Bazley's bounds for two particles in a one-dimensional trap, with dipolar repulsion

Two particles in ℝ have H = ½(p₁² + p₂² + r₁² + r₂²) + V in oscillator units, with V = 20/r³ at distance r. E is the lowest level with odd relative parity (as for polarized fermions) and an unexcited centre of mass.

Bounds are rounded outwards (lower ones down, upper ones up). Gaps come from the printed numbers.

Write the state as f(r) times the free r exp(−r²/4). On f, H = 2 + K + V, and means ⟨…⟩ have the weight r² exp(−r²/2). Here Krᵏ = k rᵏ − k(k + 1) rᵏ⁻², so Kr² = −6 + 2r² and Kr⁴ = −20r² + 4r⁴. ⟨Krᵏ⟩ = 0 and ⟨r⟩ = μ = 2√(2/π) ≈ 1.595769 give ⟨r²⟩ = 3, ⟨r³⟩ = 4μ, ⟨r⁴⟩ = 15, ⟨r⁵⟩ = 24μ, ⟨r⁶⟩ = 105, ⟨r⁷⟩ = 192μ, ⟨r⁸⟩ = 945, ⟨r⁹⟩ = 1920μ and ⟨r¹¹⟩ = 23040μ.

K has eigenfunctions f₀ = 1, f₁ = 1 − (1/3)r² and f₂ = 1 − (2/3)r² + (1/15)r⁴, at 0, 2 and 4, and ⟨f₁²⟩ = ⟨1 − (2/3)r² + (1/9)r⁴⟩ = 1 − 2 + 5/3 = 2/3 and ⟨f₂²⟩ = ⟨1 − (4/3)r² + (26/45)r⁴ − (4/45)r⁶ + (1/225)r⁸⟩ = 1 − 4 + 26/3 − 28/3 + 21/5 = 8/15. If P projects on the first n, Schwarz's inequality gives Bazley's V ≥ P(PV⁻¹P)⁻¹P. K plus this smaller operator is an n × n matrix with all other levels untouched, so its levels are lower bounds. V⁻¹ = r³/20 needs
⟨f₀|r³|f₀⟩ = ⟨r³⟩ = 4μ
⟨f₀|r³|f₁⟩ = ⟨r³ − (1/3)r⁵⟩ = 4μ − 8μ = −4μ
⟨f₁|r³|f₁⟩ = ⟨r³ − (2/3)r⁵ + (1/9)r⁷⟩ = 4μ − 16μ + (64/3)μ = (28/3)μ
⟨f₀|r³|f₂⟩ = ⟨r³ − (2/3)r⁵ + (1/15)r⁷⟩ = 4μ − 16μ + (64/5)μ = (4/5)μ
⟨f₁|r³|f₂⟩ = ⟨r³ − r⁵ + (13/45)r⁷ − (1/45)r⁹⟩ = 4μ − 24μ + (832/15)μ − (128/3)μ = −(36/5)μ
⟨f₂|r³|f₂⟩ = ⟨r³ − (4/3)r⁵ + (26/45)r⁷ − (4/45)r⁹ + (1/225)r¹¹⟩ = 4μ − 32μ + (1664/15)μ − (512/3)μ + (512/5)μ = (44/3)μ.
Normalized, V⁻¹ ≈ [[0.3192, −0.3909, 0.08740], [−0.3909, 1.117, −0.9634], [0.08740, −0.9634, 2.194]], which is inverted before rounding.
n = 1 gives the level 20/(4μ) ≈ 3.133, but f₁ stays at 2, so only E − 2 ≥ 2.
For n = 2, inverting and adding K gives [[5.483, 1.919], [1.919, 3.567]], with lowest eigenvalue 4.525 − √(0.958² + 1.919²) ≈ 2.380 < 4, so E − 2 ≥ 2.380.
For n = 3, inverting and adding K gives [[7.3192, 3.7176, 1.3408], [3.7176, 5.3291, 1.3137], [1.3408, 1.3137, 4.9792]], with lowest eigenvalue 2.451 < 6, so E − 2 ≥ 2.451.

Against the weight's r², ⟨r⁻³⟩ diverges, so first-order theory gives no upper bound. Here are the bounds on E − 2, with gaps relative to V's shift of this level, about 2.48.
n | lower | below the final upper bound
1 | 2.000 | 20%
2 | 2.380 | 4.2%
4 | 2.471 | 0.52%
8 | 2.48319 | 0.024%
16 | 2.4837881 | 0.00019%
32 | 2.4837913 | 5.9×10⁻⁵%
The last step divides the gap by 0.00019/(5.9×10⁻⁵) ≈ 3.2. Inner projections and Rayleigh–Ritz on 16 powers of r, odd ones included and the trial ones starting at r (0.10 s), give 2.483792729 ≤ E − 2 ≤ 2.483792761. Altogether 4.483792729 ≤ E ≤ 4.483792761.